Onsager's bound for Au¹⁷⁺

In atomic units and in the continuum, 62 electrons around a fixed charge 79 have H = Σ (pᵢ²/2 − 79/rᵢ) + Σ 1/rᵢⱼ, with 1891 pairs. Bound the lowest energy E.

Final and intermediate bounds are rounded outwards (lower ones down, upper ones up), with their coefficients rounded in the safe direction. Gaps and percentages come from the printed numbers.

1. Bare shells. The repulsion is positive and can be dropped. The levels −6241/(2n²), with 2n² places each, fill as 2, 8, 18, 32, 2, so E ≥ −(6241/2)·(2 + 8/4 + 18/9 + 32/16 + 2/25) ≥ −25220.

2. Screened shells. Let v = δ/(e^(δr) − 1). Lowering the centrifugal 1/r² to v² + δv makes −79v solvable (Eckart), with levels −(79/n − nδ/2)²/2 for all ℓ < n. Once n²δ ≥ 158 a level counts as 0, which is higher. Their filled sum is at least
S = −(79 − δ/2)² − 4(79/2 − δ)² − 9(79/3 − 3δ/2)² − 16(79/4 − 2δ)² = −24964 + 2370δ − 177δ²/2, if δ ≥ 6.32, which unbinds n = 5 and leaves 2 of the 62 at zero energy.
A cloud with potential Q(1/r − v) turns p²/2 − 79/r into Q/79 of the screened operator plus 1 − Q/79 of the bare one, and each is filled separately.

3. Onsager's inequality. The kernel (1 − e^(−μr))/r < 1/r is positive definite, and completing its square about a potential u(r)/r with u(0) = 0 gives Σ 1/rᵢⱼ ≥ Σ u(rᵢ)/rᵢ − ½∫(u′² + u″²/μ²)dr − 31μ. For u = Q(1 − rv) the integral term is Q²(δ + δ³/(5μ²))(15 − π²)/36, and (15 − π²)/36 < 1/7. The best μ/δ is near (2Q²/1085)^(1/3). Here and below, the rows show the best Q from a scan of integers, and a few others.
Q = 31, μ = 1.2δ: E ≥ (31/79)S − (48/79)·25220 − (961/7 + 961/(35·1.2²) + 62·1.2/2)δ ≥ −25120 + 736.4δ − 34.73δ², at least −21230 for δ = 11.
Q = 46, μ = 1.6δ: E ≥ (46/79)S − (33/79)·25220 − (2116/7 + 2116/(35·1.6²) + 62·1.6/2)δ ≥ −25080 + 1004δ − 51.54δ², at least −20200 for δ = 9.7.
Q = 62, μ = 1.9δ: E ≥ (62/79)S − (17/79)·25220 − (3844/7 + 3844/(35·1.9²) + 62·1.9/2)δ ≥ −25020 + 1221δ − 69.46δ², at least −19660 for δ = 8.8.
Q = 71, μ = 2.1δ: E ≥ (71/79)S − (8/79)·25220 − (5041/7 + 5041/(35·2.1²) + 62·2.1/2)δ ≥ −24990 + 1312δ − 79.54δ², at least −19580 for δ = 8.2.

4. A trial state. For this bound, take the filling 1s² 2p⁶ 2s² 3d¹⁰ 3s² 3p⁶ 4f¹⁴ 4s² 4p⁶ 4d¹⁰ 5g², which needn't be the atom's own. Average over determinants and drop exchange. By Newton's theorem each pair repels by at most ⟨1/r⟩ of its later member, so each subshell sees a point charge Z* and can be hydrogenic. Within a nodeless one there is a further factor 1 − C(4n, 2n)/16ⁿ, at most 5/8 for 1s, 0.73 for 2p, 0.78 for 3d, 0.81 for 4f and 0.83 for 5g. Some combination of hydrogenic 3d and 4d is orthogonal to the 3d already chosen, and serves as 4d with energy at most −Z*²/32; likewise for 2s, 3s, 3p, 4s and 4p.
1s²: Z* = 79 − 5/16 = 78.6875, energy −2·78.6875²/2 ≤ −6191
2p⁶: Z* = 79 − 2 − 2.5·0.73 = 75.175, energy −6·75.175²/8 ≤ −4238
2s²: Z* = 79 − 8 − 0.5 = 70.5, energy −2·70.5²/8 ≤ −1242
3d¹⁰: Z* = 79 − 10 − 4.5·0.78 = 65.49, energy −10·65.49²/18 ≤ −2382
3s²: Z* = 79 − 20 − 0.5 = 58.5, energy −2·58.5²/18 ≤ −380
3p⁶: Z* = 79 − 22 − 2.5 = 54.5, energy −6·54.5²/18 ≤ −990
4f¹⁴: Z* = 79 − 28 − 6.5·0.81 = 45.735, energy −14·45.735²/32 ≤ −915
4s²: Z* = 79 − 42 − 0.5 = 36.5, energy −2·36.5²/32 ≤ −83
4p⁶: Z* = 79 − 44 − 2.5 = 32.5, energy −6·32.5²/32 ≤ −198
4d¹⁰: Z* = 79 − 50 − 4.5 = 24.5, energy −10·24.5²/32 ≤ −187
5g²: Z* = 79 − 60 − 0.5·0.83 = 18.585, energy −2·18.585²/50 ≤ −13
The sum is −16819, and rounding up, E ≤ −16810.

Result: −19580 ≤ E ≤ −16810. Relative to the trial state's total binding, 16810, the gaps are 50.0% (no repulsion) and 16.5% (Onsager). Screening with Q = 71 closes 67.1% of the first gap.

Uncertified slack: at Q = 71 and δ = 8.2 the true one-particle levels are 1s² −2837, 2s² −519, 2p⁶ −514, 3s² −123, 3p⁶ −119, 3d¹⁰ −109, 4s² −22, 4p⁶ −19, 4d¹⁰ −13, 5s² −5.4, 5p⁶ −4.5, 5d⁸ −3.2. They sum to about −12197, against (71/79)S − (8/79)·25220 ≈ −12872, so step 2 loses 675. A numerical mean field with exchange gives −17766, which is 956 below the trial bound. That leaves 1139 of the gap 2770 to Onsager's step and that estimate's own error.

Second case. Onsager's bound for Fr²⁵⁺. 62 electrons around a fixed charge 87 have H = Σ (pᵢ²/2 − 87/rᵢ) + Σ 1/rᵢⱼ, with 1891 pairs.

1. Bare shells. The levels −7569/(2n²), with 2n² places each, fill as 2, 8, 18, 32, 2, so E ≥ −(7569/2)·(2 + 8/4 + 18/9 + 32/16 + 2/25) ≥ −30580.

2. Screened shells. Their filled sum is at least
S = −(87 − δ/2)² − 4(87/2 − δ)² − 9(29 − 3δ/2)² − 16(87/4 − 2δ)² = −30276 + 2610δ − 177δ²/2, if δ ≥ 6.96, which unbinds n = 5 and leaves 2 of the 62 at zero energy.

3. Onsager's inequality. The kernel (1 − e^(−μr))/r < 1/r is positive definite, and completing its square about a potential u(r)/r with u(0) = 0 gives Σ 1/rᵢⱼ ≥ Σ u(rᵢ)/rᵢ − ½∫(u′² + u″²/μ²)dr − 31μ. The best μ/δ is near (2Q²/1085)^(1/3).
Q = 31, μ = 1.2δ: E ≥ (31/87)S − (56/87)·30580 − (961/7 + 961/(35·1.2²) + 62·1.2/2)δ ≥ −30480 + 736.4δ − 31.54δ², at least −26190 for δ = 12.
Q = 46, μ = 1.6δ: E ≥ (46/87)S − (41/87)·30580 − (2116/7 + 2116/(35·1.6²) + 62·1.6/2)δ ≥ −30420 + 1004δ − 46.80δ², at least −25040 for δ = 11.
Q = 62, μ = 1.9δ: E ≥ (62/87)S − (25/87)·30580 − (3844/7 + 3844/(35·1.9²) + 62·1.9/2)δ ≥ −30370 + 1221δ − 63.07δ², at least −24470 for δ = 9.7.
Q = 70, μ = 2.1δ: E ≥ (70/87)S − (17/87)·30580 − (4900/7 + 4900/(35·2.1²) + 62·2.1/2)δ ≥ −30340 + 1303δ − 71.21δ², at least −24380 for δ = 9.1.

4. A trial state.
1s²: Z* = 87 − 5/16 = 86.6875, energy −2·86.6875²/2 ≤ −7514
2p⁶: Z* = 87 − 2 − 2.5·0.73 = 83.175, energy −6·83.175²/8 ≤ −5188
2s²: Z* = 87 − 8 − 0.5 = 78.5, energy −2·78.5²/8 ≤ −1540
3d¹⁰: Z* = 87 − 10 − 4.5·0.78 = 73.49, energy −10·73.49²/18 ≤ −3000
3s²: Z* = 87 − 20 − 0.5 = 66.5, energy −2·66.5²/18 ≤ −491
3p⁶: Z* = 87 − 22 − 2.5 = 62.5, energy −6·62.5²/18 ≤ −1302
4f¹⁴: Z* = 87 − 28 − 6.5·0.81 = 53.735, energy −14·53.735²/32 ≤ −1263
4s²: Z* = 87 − 42 − 0.5 = 44.5, energy −2·44.5²/32 ≤ −123
4p⁶: Z* = 87 − 44 − 2.5 = 40.5, energy −6·40.5²/32 ≤ −307
4d¹⁰: Z* = 87 − 50 − 4.5 = 32.5, energy −10·32.5²/32 ≤ −330
5g²: Z* = 87 − 60 − 0.5·0.83 = 26.585, energy −2·26.585²/50 ≤ −28
The sum is −21086, and rounding up, E ≤ −21080.

Result: −24380 ≤ E ≤ −21080. Relative to the trial state's total binding, 21080, the gaps are 45.1% (no repulsion) and 15.7% (Onsager). Screening with Q = 70 closes 65.3% of the first gap.

Uncertified slack: at Q = 70 and δ = 9.1 the true one-particle levels are 1s² −3474, 2s² −661, 2p⁶ −655, 3s² −176, 3p⁶ −171, 3d¹⁰ −161, 4s² −47, 4p⁶ −43, 4d¹⁰ −35, 4f¹⁴ −23, 5s² −17. They sum to about −16246, against (70/87)S − (17/87)·30580 ≈ −17122, so step 2 loses 876. A numerical mean field with exchange gives −22225, which is 1145 below the trial bound. That leaves 1279 of the gap 3300 to Onsager's step and that estimate's own error.